Young-diagram inequalities for the SU(3) strip of corner-sharing triangles with pendant sites

For each n ∈ ℤ, the sites aₙ, bₙ and cₙ have three states (colours), P swaps two sites, and

H = Σₙ [P(aₙ, bₙ) + P(bₙ, aₙ₊₁) + 2 P(aₙ, aₙ₊₁) − P(bₙ, cₙ)].

Bound the ground-state energy per cell, e, in exact rationals.

Bounds and percentage ranges are rounded outwards (lower ends down, upper ends up), but values after ≈ are rounded to the nearest. The gap and percentages come from the printed bounds.

Averaged over n, let x = ⟨P(aₙ, bₙ) + P(bₙ, aₙ₊₁)⟩/2, y = ⟨P(aₙ, aₙ₊₁)⟩ and z = ⟨P(bₙ, cₙ)⟩, so that e = 2x + 2y − z. A block here is two groups of sites, with one coupling inside each and one between them. The sum P(A) of all swaps in a group equals Σ(column − row) over the boxes of its Young diagram, which has at most three rows and is written by row lengths. The swaps across are P(A; B) = P(A ∪ B) − P(A) − P(B), and α⊗β → γ gives the diagrams of A, B and A ∪ B. A block's lowest level, averaged over its images under the lattice's symmetries, is a linear inequality on the means, and a linear program combines these.

Single bonds give x ≥ −1, y ≥ −1 and z ≤ 1, so e ≥ −2 − 2 − 1 = −5. Such blocks of three gain nothing in x, y and z alone.

Blocks of four sites:
- P(a₁, b₁, a₃; a₂) is least for [21]⊗[1] → [211], at −2 − 0 = −2, so x + 2y ≥ −2 (the last optimum had −3).
- P(a₁, b₁, b₂; a₂) is least for [21]⊗[1] → [211], at −2 − 0 = −2, so 2x + y ≥ −2 (was −3).
Then e = (2/3)(x + 2y) + (2/3)(2x + y) − z ≥ −4/3 − 4/3 − 1 = −11/3 ≈ −3.6667. An optimal point is x = −2/3, y = −2/3, z = 1.

Blocks of five sites:
- P(a₁, b₁, b₂, a₃; a₂) is least for [22]⊗[1] → [221], at −2 − 0 = −2, tied with [31]⊗[1] → [311], so x + y ≥ −1 (was −4/3).
Then e = 2(x + y) − z ≥ −2 − 1 = −3. An optimal point is x = −4/5, y = −1/5, z = 1. Such blocks of six gain nothing in x, y and z alone.

All two-group blocks of up to six among seven consecutive sites (ordered a₁, b₁, c₁, a₂, …), with 13 unknowns, stay at −3.

From above, take products of antisymmetrized blocks. A swap is −1 inside one, and between blocks its mean is the chance of equal colours. Periods of 1, 2, 3 and 4 cells were searched.
- Single sites, repeated every two cells: give colour 1 to a₁, colour 2 to b₁, c₁, b₂, c₂ and colour 3 to a₂. Then x = 0, y = 0 and z = 1, so e ≤ −1.
- Pairs, repeated every two cells: antisymmetrize a₁a₂ in colours {1, 2}; give colour 3 to b₁, c₁, b₂, c₂. Then x = 0, y = (−1 + 1/2)/2 = −1/4 and z = 1, so e ≤ −3/2 = −1.5.
- Up to three sites, repeated every two cells: antisymmetrize a₂b₂a₃ in a singlet; give colour 1 to b₁, c₁, c₂. Then x = (2×1/3 − 2×1)/4 = −1/3, y = (1/3 − 1)/2 = −1/3 and z = (1 + 1/3)/2 = 2/3, so e ≤ −2.

Numerically, weighted clusters of 9 sites certify e ≥ −2.881 (2 s for the best cluster tried), and a matrix-product state of bond dimension 32 certifies e ≤ −2.631 (4 s). The gap between the rational bounds −3 and −2 is 1.00, about 28% of the best upper bound's depth below the infinite-temperature energy of 1. By the numerical bounds, the rational lower bound's own error is 11 to 37% of that gap.

The matrix-product state has x = −0.435, y = −0.443 and z = 0.876 (uncertified).